Branching on symmetry in a 2-RDM bound: 6 electrons in 5 orbitals of thioacetaldehyde with its C2–H7 bond stretched to 1.55 Å

Thioacetaldehyde (C₂H₄S, SMILES CC=S, with its heavy atoms numbered from the left), with its C2–H7 bond stretched from 1.09 to 1.55 Å. Its heavy atoms lie in the xy plane. Bond lengths in Å: C2–S 1.61. We keep 6 electrons in 5 localized RHF/cc-pVDZ orbitals, and freeze the other 26. Filled in the mean field: 1 = σ(C2–H7), 2 = πz(C2–S), 3 = p(S). Empty: 4 = πz*(C2–S), 5 = σ*(C2–H7).

H = Σ h_pq E_pq + ½ Σ (pq|rs)(E_pq E_rs − δ_qr E_ps), where E_pq = a_p†a_q + b_p†b_q, and a and b annihilate up and down electrons. Our bounds are for this finite model, defined by these rounded integrals, with h_pq = h_qp, (pq|rs) = (qp|rs) = (rs|pq) and all others zero. All energies are in millihartree.
h11 = −2142, h22 = −2112, h33 = −2007, h44 = −1908, h55 = −1716, h13 = −100, h15 = −216, h24 = −52, h35 = −12
(11|11) = 562, (11|22) = 291, (11|33) = 234, (11|44) = 367, (11|55) = 536, (22|22) = 410, (22|33) = 370, (22|44) = 397, (22|55) = 300, (33|33) = 458, (33|44) = 328, (33|55) = 245, (44|44) = 465, (44|55) = 381, (55|55) = 553
(12|12) = 8, (13|13) = 6, (14|14) = 22, (15|15) = 157, (23|23) = 18, (24|24) = 111, (25|25) = 7, (34|34) = 9, (35|35) = 16, (45|45) = 19
(11|13) = −4, (11|15) = 10, (11|24) = 94, (11|35) = 46, (22|13) = 17, (22|15) = 68, (22|24) = −8, (22|35) = −10, (33|13) = 13, (33|15) = 38, (33|24) = −63, (33|35) = −37, (44|13) = 18, (44|15) = 109, (44|24) = 69, (44|35) = 8, (55|13) = −2, (55|15) = 8, (55|24) = 96, (55|35) = 47
(12|14) = 13, (12|23) = 2, (12|25) = 6, (12|34) = 1, (12|45) = 11, (13|15) = 24, (13|24) = 5, (13|35) = −1, (14|23) = 2, (14|25) = 10, (14|34) = 1, (14|45) = 19, (15|24) = 43, (15|35) = −6, (23|25) = −1, (23|34) = −11, (23|45) = 5, (24|35) = 28, (25|34) = 3, (25|45) = 10

We want a narrow window on the energy E of the lowest singlet. Does symmetry help more than further positivity conditions? The variational 2-RDM (two-electron reduced density matrix) lower bound, or bootstrap, is a semidefinite program. Its unknowns are the one- and two-body moments (expectation values), and it minimizes ⟨H⟩ under conditions that the true state meets. The moments that it finds, the minimizer, need not be those of any state. They can be taken real, and averaged over spin rotations and the changes of orbitals' signs that leave H unchanged. We start with the sum rules ⟨N⟩ = 6, ⟨E_pq N⟩ = 6⟨E_pq⟩ and ⟨S²⟩ = 0, and with ⟨O†O⟩ ≥ 0 for every O that removes two electrons (the P condition), adds two (Q) or moves one (G). Our plan from the start is to branch on a symmetry. In the first step we compare that with some cheap conditions, and then we set a target for the gap. At each later step we try further conditions, going on to larger ones, up to a limit, if none gains much. We shortlist them by their results, and from that list keep the cheapest that meets the target, or else the cheapest that gains at least three quarters as much as the best.

For orbital 1, say, α1 = a1†a1, β1 = b1†b1, α1′ = 1 − α1, n1 = E11, m1 = 2 − n1, S1 is its spin, and z1, s1 and d1 project on zero, single and double occupation. A configuration lists the number of electrons in each orbital. The upper bound comes from a trial state, here the lowest singlet eigenvector, at −7631.338. Its main configurations, with their weights rounded down, are 22200 92.8%, 20220 3.1%, 02202 2.5%, 11211 0.48%, 21210 0.30%, 21111 0.27%. Numbers are computed in floating point unless they are called proved. Proved bounds are rounded outwards. Unproved energies and gains can be off by 1 in their last digit, as we round them so that they add up. Working uses the printed numbers, an expectation value given without working uses the unrounded moments, and a 0 may be a small number rounded.

Step 1. P, Q and G give −7633.695, which leaves a gap of 2.357. We show a few of the moments, rounded, in units of 10⁻⁴. We mostly pick ones that differ a lot from the trial state's, or that a test below depends on.
moment | meaning | trial state | minimizer
z1 | σ(C2–H7) empty | 269 | 294
m1m2 | holes in σ(C2–H7) times holes in πz(C2–S) | 96 | 213
m1n4 | holes in σ(C2–H7) times electrons in πz*(C2–S) | 109 | 254
n4n5 | electrons in πz*(C2–S) times electrons in σ*(C2–H7) | 131 | 277
S1·S4 | spin correlation of σ(C2–H7) and πz*(C2–S) | 10 | 25
E42² | a pair from πz(C2–S) to πz*(C2–S) | −3520 | −3653
E51² | a pair from σ(C2–H7) to σ*(C2–H7) | −3204 | −3301
Against the trial state, the minimizer changes the terms of H that move no electrons by +3.38. Among the others, it saves most on moving a pair from σ(C2–H7) to σ*(C2–H7) (−1.53), then a pair from πz(C2–S) to πz*(C2–S) (−1.48), then two electrons from σ(C2–H7) and πz(C2–S) to πz*(C2–S) and σ*(C2–H7) (−1.45).
With K = n4 + n5 electrons excited, ⟨K(K − 1)⟩/⟨K⟩ would be 1 for double excitations alone. It is 1.05 in the trial state and 1.26 in the minimizer, whose excitations come in larger bunches.

To find the numbered tests, we scan thousands of simple inequalities at the minimizer, and pick a few that it breaks, favouring short ones with a large estimated gain.

(1) The spin of πz*(C2–S) can couple to σ(C2–H7) only while that holds one electron, and S1·S4 is −¾ in a singlet and ¼ in a triplet. So S1·S4 ≤ ¼ s1.
⟨¼ s1 − S1·S4⟩ = ¼(41) − 25 = −14.75, which is impossible. The trial state gives 5.2. Mixing in 14.75/19.95 ≈ 74% of the trial state would repair it, so alone it can close at most that much of the gap.

Erdahl's T1 condition is ⟨O†O + OO†⟩ ≥ 0 for any sum O of products of three annihilators. The three-body terms cancel. T2 is like T1, but for products of a creator followed by two annihilators. Braces limit O to some orbitals. Three sets in braces give the orbitals for each of O's three factors. Doublet or quartet limits O to that spin. We can ask that a few orbitals have a positive reduced density matrix, with only the electron numbers and spins that the other orbitals can complete. Its higher moments are new unknowns, shared with any other condition on those orbitals.
A condition's cost is its number of Lagrange multipliers: one for an equation or inequality, and r(r + 1)/2 for each spin block with r rows, which makes 1000 for P, Q and G. Its least eigenvalue is that of its matrix at the current minimizer, in the moments' units, with a row for each distinct product of operators. Its gain is the rise in the bound when we add it and solve again. A density matrix has a row for each allowed state. Higher moments are chosen to make the least eigenvalue as large as possible, even where kept conditions share them.
To search for good orbitals for a type of condition, we estimate the gains of many choices, solve with up to three of the most promising, and list the best. Other candidates may just take the orbitals of a numbered test. In all we solve with 13 conditions, and list 5.
condition | cost | least eigenvalue | gain
(1) alone | 1 | – | 0.133
T1 on {4}{5}{1,3} | 13 | −16 | 0.129
density matrix of {1,4} | 15 | −7.4 | 0.133
T1 on {1,3,5} | 37 | −12 | 0.264
quartet T2 on {1,2,4} | 45 | −21 | 0.277

Now consider symmetry. Every term of H changes the number of electrons in {2,4} by an even amount, so an eigenstate can be taken to have a definite parity there, which is that of the number of singly occupied orbitals.
{2,4} is even in the trial state, which requires −s2 + s4 = 0. The minimizer has ⟨−s2 + s4⟩ = −112 + 83 = −29, which shows that it mixes in the other parity.

We can add the density matrix of such a set with both parities, or branch: solve once with only its even states and once with only its odd ones, and take the lower of the two bounds.
orbitals | both parities | even | odd | gain
{2,4} | −7633.648 | −7633.391 | −7487.790 | 0.304
As planned, we branch on {2,4}, which gains more than the best of the conditions above, though we put a low cap on their cost. The density matrix with both parities already gives 0.047 of that gain. Adding all of T1 instead would gain 1.908 at a cost of 875. The odd branch is already above the trial state, so only the even one needs more work, and its gap is 2.053. We set a target of 0.3. From now on, a density matrix keeps only the states that can occur in that branch.

Step 2.
moment | meaning | trial state | minimizer
d4 | πz*(C2–S) doubly occupied | 333 | 379
z1 | σ(C2–H7) empty | 269 | 295
m1n4 | holes in σ(C2–H7) times electrons in πz*(C2–S) | 109 | 245
n4n5 | electrons in πz*(C2–S) times electrons in σ*(C2–H7) | 131 | 276
E42² | a pair from πz(C2–S) to πz*(C2–S) | −3520 | −3666
⟨K(K − 1)⟩/⟨K⟩ is 1.27, against 1.05 in the trial state.

(2) W = S1·S5 − 2 S1·S4 vanishes unless σ(C2–H7) has an unpaired electron. If only orbital 5 has one too, W ≥ −¾, and if only 4 has, W ≥ −½. If both have, W is −¼ in the quartet and ¼ ± ½√7 in the doublets. So, rounding down, W ≥ −(9/8) s1.
⟨(9/8) s1 + S1·S5 − 2 S1·S4⟩ = (9/8)(32) + (−18) − 2(23) = −28, which is impossible. The trial state gives 31. So alone it can close at most 28/59 ≈ 47% of the gap.

(3) This tests the amplitude for moving two electrons from σ(C2–H7) and πz*(C2–S) to πz(C2–S) and σ*(C2–H7) with the T2 operators u = b4†a2a4, v = b4†a1a5 and w = b5†a1a4, writing (u,v) for ⟨u†v + vu†⟩.
(u,u) = ⟨α2α4β4′ + α2′α4′β4⟩ = ⟨α4 − α2′α4 + α2′β4 − α4β4⟩ = 420 − 408 + 368 − 379 = 1
(v,v) = ⟨α1β4′α5 + α1′β4α5′⟩ = ⟨α5 + α1′β4 − α1′α5 − β4α5⟩ = 332 + 69 − 311 − 76 = 14
(w,w) = ⟨α1α4β5′ + α1′α4′β5⟩ = ⟨α4 − α1′α4 + α1′β5 − α4β5⟩ = 420 − 54 + 299 − 76 = 589
(u,v) = ⟨a1†a5†a4a2⟩ = 0
(u,w) = ⟨−a2†b5†b4a1⟩ = 127
(v,w) = ⟨−a5†b5†b4a4⟩ = −36
For O = 6u − v − w, (O,O) = 36(1) + 14 + 589 − 12(0) − 12(127) + 2(−36) = −957, which is impossible. The trial state gives 54.

We solve with 12 conditions, and list 7.
condition | cost | least eigenvalue | gain
(3) alone | 1 | – | 0.703
(2) alone | 1 | – | 0.102
(3) with any coefficients | 6 | −27 | 0.757
density matrix of {1,4} | 15 | −7.5 | 0.159
T1 on {1,4,5} | 37 | −9.7 | 0.079
T1 on {1,2}{1,2}{4,5} | 39 | −36 | 0.734
quartet T2 on {1,2,4} | 45 | −16 | 0.217
We keep (3) alone, and the gap falls to 1.350.

Step 3.
moment | meaning | trial state | minimizer
z1 | σ(C2–H7) empty | 269 | 281
m1n4 | holes in σ(C2–H7) times electrons in πz*(C2–S) | 109 | 210
n4n5 | electrons in πz*(C2–S) times electrons in σ*(C2–H7) | 131 | 254
S1·S2 | spin correlation of σ(C2–H7) and πz(C2–S) | −31 | −41
E41E52 | electrons from σ(C2–H7) to πz*(C2–S) and from πz(C2–S) to σ*(C2–H7) | −279 | −529

(4) The spin of σ(C2–H7) can't pair fully with πz(C2–S) and σ*(C2–H7) at once. They have spin j ≤ 1, and its product with a spin ½ is at least −(j + 1)/2. So S1·(S2 + S5) ≥ −s1.
⟨s1 + S1·S2 + S1·S5⟩ = 47 + (−41) + (−17) = −11, which is impossible. The trial state gives 12.6. So alone it can close at most 11/23.6 ≈ 47% of the gap.

T2′ extends T2 by letting each of its two squares add its own single annihilators, on any of the same orbitals, to O.
We solve with 22 conditions, and list 10.
condition | cost | least eigenvalue | gain
(4) alone | 1 | – | 0.027
density matrix of {1,4} | 15 | −3.8 | 0.021
(4) for every choice of orbitals | 30 | – | 0.027
T1 on {1,3,5} | 37 | −16 | 0.213
T1 on {1}{2,4,5}{2,4,5} | 51 | −17 | 0.120
quartet T2 on {1,2}†{1,4,5}{2,4,5} | 78 | −17 | 0.169
T2′ on {1,2} | 81 | −3.7 | 0.010
T1 on {1,2}{1,4,5}{2,4,5} | 181 | −22 | 0.259
T1 on {1,3,4,5} | 220 | −21 | 0.381
T2 on {1,2,5}†{1}{1,3,4,5} | 276 | −20 | 0.336
We keep T1 on {1,3,4,5}, and the gap falls to 0.969.

Step 4. The unit is now 10⁻⁵.
moment | meaning | trial state | minimizer
z2 | πz(C2–S) empty | 3295 | 3406
m1n4 | holes in σ(C2–H7) times electrons in πz*(C2–S) | 1085 | 1766
S3·S4 | spin correlation of p(S) and πz*(C2–S) | 15 | −81
E21E54 | electrons from σ(C2–H7) to πz(C2–S) and from πz*(C2–S) to σ*(C2–H7) | −4274 | −5216
E41E52 | electrons from σ(C2–H7) to πz*(C2–S) and from πz(C2–S) to σ*(C2–H7) | −2789 | −3993
Against the trial state, the minimizer changes the terms of H that move no electrons by +2.33. Among the others, it saves most on moving two electrons from σ(C2–H7) and πz(C2–S) to πz*(C2–S) and σ*(C2–H7) (−1.24), then a pair from πz(C2–S) to πz*(C2–S) (−0.54), then an electron from πz(C2–S) to πz*(C2–S) (−0.46).

(5) This tests the amplitude for moving two electrons from σ(C2–H7) and πz*(C2–S) to πz(C2–S) and σ*(C2–H7) with the T2 operators u = b2†a2a4, v = b1†a2a5 and w = b3†a3a4.
(u,u) = ⟨α2β2′α4 + α2′β2α4′⟩ = ⟨α2′ − α2′β2′ − α2′α4 + β2′α4⟩ = 4011 − 3406 − 3915 + 3502 = 192
(v,v) = ⟨β1′α2α5 + β1α2′α5′⟩ = ⟨α2′ − β1′α2′ + β1′α5 − α2′α5⟩ = 4011 − 502 + 2847 − 466 = 5890
(w,w) = ⟨α3β3′α4 + α3′β3α4′⟩ = ⟨α3′ − α3′β3′ − α3′α4 + β3′α4⟩ = 349 − 54 − 192 + 138 = 241
(u,v) = ⟨−a5†b2†b1a4⟩ = 1130
(u,w) = ⟨−a2†b3†b2a3⟩ = −43
(v,w) = 0
For O = 13u − 2v + 2w, (O,O) = 169(192) + 4(5890) + 4(241) − 52(1130) + 52(−43) − 8(0) = −4024, which is impossible. The trial state gives 1846.

A triangle inequality says that the probabilities of an occupation pattern on three spin orbitals and of its opposite have a nonnegative sum.
We solve with 14 conditions, and list 8.
condition | cost | least eigenvalue | gain
(5) with any coefficients | 6 | −30 | 0.097
T1 on {1,2,3} | 37 | 92986 | 0.000
T2′ on {1,2} | 81 | 93 | 0.000
density matrix of {1,2,4,5} | 154 | −104 | 0.655
density matrices of {1,2,3}, {1,3,5} and {1,4,5} | 203 | −25 | 0.142
all triangle inequalities | 240 | 36 | 0.000
T2 on {1,2,5}†{1}{1,3,4,5} | 276 | −95 | 0.149
T1 on {1,2}{4,5}{1,2,3,4} | 289 | −217 | 0.231
We keep the density matrix of {1,2,4,5}, and the gap falls to 0.314.

Step 5. The unit is now 10⁻⁴.
moment | meaning | trial state | minimizer
d4 | πz*(C2–S) doubly occupied | 333 | 342
n4 | electrons in πz*(C2–S) | 776 | 788
S2·S4 | spin correlation of πz(C2–S) and πz*(C2–S) | −60 | −56
E42² | a pair from πz(C2–S) to πz*(C2–S) | −3520 | −3544
E51E42 | electrons from σ(C2–H7) to σ*(C2–H7) and from πz(C2–S) to πz*(C2–S) | −1031 | −1065

We solve with 11 conditions, and list 5.
condition | cost | least eigenvalue | gain
T2′ on {1,2} | 81 | 10 | 0.000
T1 on {2,4}{2,4}{1,3,4,5} | 111 | −4.0 | 0.031
density matrix of {2,3,4,5} | 154 | −0.93 | 0.224
density matrices of {1,2,3}, {1,3,4} and {1,3,5} | 203 | −0.37 | 0.031
T1 on {1,2,3,4} | 220 | −2.1 | 0.008
We keep T1 on {2,4}{2,4}{1,3,4,5}, and the gap falls to 0.283.

That meets the target. Without branching, the same additions and the density matrix of {2,4} with both parities would leave 0.317. For comparison, the even branch would leave 0.422 with all of T1 at a cost of 875, or 0.028 with all of T2′ at a cost of 10455.

For the conditions that we kept, the Lagrange multipliers write H as a constant plus terms with nonnegative expectation values (a sum-of-squares certificate, too long to print). Rounding them and the trial state, checking in exact arithmetic and rounding the result outwards proves that the odd branch is at least −7487.790, and that −7631.621 ≤ E ≤ −7631.337.
Evaluating the certificate in the trial state shows where the remaining gap is, rounded so as to add up: 0.024 in P, 0.058 in Q, 0.138 in G, 0.023 in the density matrix of {1,2,4,5} and 0.040 in T1 on {2,4}{2,4}{1,3,4,5}. The other conditions have under 0.001 each.